Three proposed lower bounds for 6 spin-polarized electrons in a 3D trap

In the 3D continuum and in oscillator units, 6 spin-polarized electrons have H = Σ (pᵢ² + rᵢ²)/2 + Σ 3/(2rᵢⱼ), with 15 pairs. E is the lowest energy.
Test these claims.
(a) Add a neutralizing ball of radius 2.8. The field's energy is positive, so Σ 1/rᵢⱼ ≥ 0.9·6²/2.8 − Σ rᵢⱼ²/(2·2.8³), and E ≥ 3/2 + (29/2)·√(1 − 9/2.8³) + 48.6/2.8.
(b) Keep 0.6 of the trap with the kinetic energy, which scales the energy without repulsion, 16, and 0.4 with the repulsion, for a classical minimum: E ≥ 16·√0.6 + 0.4^(1/3)·33.75/9^(1/3).
(c) The ground state without repulsion, at 16, has a mean rᵢⱼ² of 5.8. By Jensen's inequality E ≥ 16 + 22.5/√5.8.

Final and intermediate bounds are rounded outwards (lower ones down, upper ones up) unless marked otherwise, with their coefficients rounded in the safe direction. Gaps come from the printed bounds.

1. A determinant. Fill the unit oscillator's orbitals, labelled by Cartesian quanta: (0,0,0) (1,0,0) (0,1,0) (0,0,1) (1,1,0) (1,0,1) for all spins parallel. The pair distribution follows from the form factors ⟨a|e^(ik·r)|b⟩, quoted without e^(−x/2), where x = k²/2. Each mode contributes the Laguerre polynomial Lₙ(y) on the diagonal, and the squared modulus (m!/n!)y^(n−m)[Lₘ^(n−m)(y)]² between m < n quanta, with y half the square of that component of k.
Averaged over directions, the square of the diagonal form factors' sum is 36 − 28x + 107x²/15 − 68x³/105 + 8x⁴/315.
Exchange removes the sum of all squared moduli, 6 + 5x²/3 + 8x⁴/315.
Halving the rest, Σ⟨e^(ik·rᵢⱼ)⟩ = (15 − 14x + 41x²/15 − 34x³/105)e^(−x). By Fourier transformation, xʲe^(−x) adds to ⟨rˢ⟩ the Gaussian's value times (−s/2)(1 − s/2)…(j − 1 − s/2).
In Σ⟨1/rᵢⱼ⟩ the powers of x count as 1, 1/2, 3/4, 15/8 times √(2/π), which gives (15 − 7 + 2.05 − 17/28)·√(2/π) ≤ 7.5344.
No particle can lose a quantum, so the centre of mass is in its ground state, and the relative motion has the oscillator energy 7 + 15/2 = 29/2, half of it kinetic.

2. The upper bound. Stretching only the relative coordinates by t gives ⟨H⟩ ≤ 3/2 + 29/(4t²) + 29t²/4 + 11.302/t. At t = 1.18, E ≤ 26.38.

3. A bound that holds. 1/r is convex in r², so 1/r ≥ 3/(2d) − r²/(2d³) for any d > 0, which leaves a solvable oscillator. The sum of rᵢⱼ² is the particle number times the sum of squared distances from the centre of mass, so only the relative modes soften, to a frequency Ω. Here Ω² = 1 − 9/d³ and the constant is 33.75/d. Filling shells, the relative modes give at least (29/2)Ω. At and near the optimized d:
d = 2.5: Ω = √(1 − 9/2.5³) ≥ 0.6511 and E ≥ 3/2 + (29/2)·0.6511 + 33.75/2.5 ≥ 24.44
d = 2.8: Ω = √(1 − 9/2.8³) ≥ 0.7681 and E ≥ 3/2 + (29/2)·0.7681 + 33.75/2.8 ≥ 24.69
d = 3.5: Ω = √(1 − 9/3.5³) ≥ 0.8888 and E ≥ 3/2 + (29/2)·0.8888 + 33.75/3.5 ≥ 24.03

4. The claims.
(a) comes to 29.99 (rounded down), and is false: the trial state lies at least 3.61 below it. The field's energy includes each electron's own, which has to be made finite by smearing and then subtracted. With balls, that takes off at least 0.9·6^(4/3)/2.8.
(b) comes to 24.34 (rounded down), and is sound. The trap is at least Σ rᵢⱼ²/12, and each of the 15 terms 0.4r²/12 + 3/(2r) is bounded by its own minimum.
(c) comes to about 25.34, which the bounds here don't decide. The argument fails. Jensen's inequality needs the mean rᵢⱼ² of the interacting state, which is free to expand.

Result: 24.69 ≤ E ≤ 26.38. Relative to the trial energy's rise above the free level, 26.38 − 16 = 10.38, the gaps are 16.3% (tangent) and 19.7% (claim (b)).